Effective mass along ∇x from the ground state's density, in a body-centred tetragonal lattice with space group I4₁/amd

In the infinite continuum, H = −∇² + (∇²√ρ)/√ρ has ground state √ρ, where

ρ = 1 + 0.25 C₁ − 0.25 C₂
C₁ = cos x cos z − sin y sin z
C₂ = cos 2x − cos 2y

The coordinates are the phases of the reciprocal basis vectors, in which ∇² = ∂x² + ∂y² + 1.5∂z². For small k along ∇x the lowest band is φ|k|². Bound φ = m/m*, which is also a mean-field condensate's superfluid fraction at this density.

Bounds are rounded outwards (lower ones down, upper ones up). Percentages come from the printed numbers.

For periodic u, the state √ρ exp(iκ(x + u)) has energy κ²J, where J = ⟨ρ|∇(x + u)|²⟩ is a mean over the cell. The best u is exact to order κ², so φ = min J. Subdividing the cell proves 0.14 ≤ ρ ≤ 1.54, so φ ≥ 0.14. By Cauchy–Schwarz, any conserved current also gives a lower bound. A uniform one gives φ ≥ 1/⟨1/ρ⟩ ≥ 0.86, and straight streamlines (Leggett) the mean of each line's harmonic mean, φ ≥ 0.93. At fixed x, ρ averages to 1 − 0.25 cos 2x, so the best u(x) gives the harmonic mean of that, φ ≤ 0.969.

Any u has a residual r = ∇·ρ∇(x + u), and correcting it would lower J by exactly ⟨r (−∇·ρ∇)⁻¹ r⟩. Replacing ρ there by its extremes puts the minimum between J − R/0.14 and J − R/1.54, where R = ⟨r (−∇²)⁻¹ r⟩. These nine waves are needed, with −∇²f = tf:

wave | t | mean square
f₁ = sin x cos z | 2.5 | 1/4
f₂ = sin 2x | 4 | 1/2
f₃ = sin 2x sin y sin z | 6.5 | 1/8
f₄ = sin x cos 2y cos z | 6.5 | 1/8
f₅ = sin 2x cos 2y | 8 | 1/4
f₆ = sin x sin y sin 2z | 8 | 1/8
f₇ = sin 2x cos 2z | 10 | 1/4
f₈ = sin 3x cos z | 10.5 | 1/4
f₉ = sin 4x | 16 | 1/2

∇x·∇C₁ = −f₁ and ∇x·∇C₂ = −2 f₂. So u = 0 has r = −0.25 f₁ + 0.5 f₂ and R = 0.25²×(1/4)/2.5 + 0.5²×(1/2)/4 ≈ 0.03750, giving 0.732 ≤ φ ≤ 0.976, which gains nothing from below. Next vary u in f₁ and f₂.

−∇·(C₁∇f₁) = (1/2) f₂ − 2 f₆ + (5/4) f₇
−∇·(C₂∇f₁) = −(1/4) f₁ − (5/2) f₄ + (9/4) f₈
−∇·(C₁∇f₂) = f₁ − 4 f₃ + 3 f₈
−∇·(C₂∇f₂) = −4 f₅ + 4 f₉

With coefficients c₁ and c₂, J = 1 + 0.125 c₁ − 0.5 c₂ + 0.640625 c₁² + 0.125 c₁c₂ + 2 c₂². Near its minimum, u = −0.11 f₁ + 0.13 f₂ has J ≈ 0.9610 and
r = −0.000625 f₁ − 0.00625 f₂ + 0.13 f₃ + 0.06875 f₄ − 0.13 f₅ − 0.055 f₆ + 0.034375 f₇ − 0.159375 f₈ + 0.13 f₉.
Then R ≈ 0.00216 (its largest parts being 28% from f₈, 24% from f₉ and 24% from f₅), so 0.945 ≤ φ ≤ 0.960. The best u has the symmetry of ∇x·∇ρ, and all such waves up to a cutoff give:

symmetrized waves in u | J ≤ | φ ≥ | φ ≤ | width/(1 − φ) | time
2 with t ≤ 4 | 0.962 | 0.945 | 0.960 | 36% | 5 ms
6 with t ≤ 8 | 0.9599 | 0.9508 | 0.9591 | 20% | 4 ms
15 with t ≤ 16 | 0.9584 | 0.9570 | 0.9583 | 3.1% | 0.4 ms
33 with t ≤ 28 | 0.95815 | 0.95781 | 0.95812 | 0.74% | 0.7 ms
73 with t ≤ 50 | 0.958079 | 0.958031 | 0.958075 | 0.10% | 1 ms
164 with t ≤ 82.5 | 0.9580673 | 0.9580635 | 0.9580670 | 0.0083% | 6 ms
362 with t ≤ 142 | 0.95806628 | 0.95806610 | 0.95806627 | 0.00041% | 8 ms

So 1.04376913 ≤ m*/m ≤ 1.04376932. Second order in ρ − 1 gives 1 − 0.03750, which is provably too high, by about 11% of 1 − φ. Along ∇z, φ lies in [0.9796, 0.9797], so that direction is lighter.

Changing the modulation gives:

ρ | second order | certified φ
1 + 0.125 C₁ − 0.125 C₂ | 0.9906 | [0.9903, 0.9904]
1 − 0.125 C₁ + 0.125 C₂ | 0.9906 | [0.9906, 0.9907]
1 − 0.25 C₂ | 0.9688 | [0.9676, 0.9677]
1 + 0.25 C₁ | 0.9938 | [0.9936, 0.9937]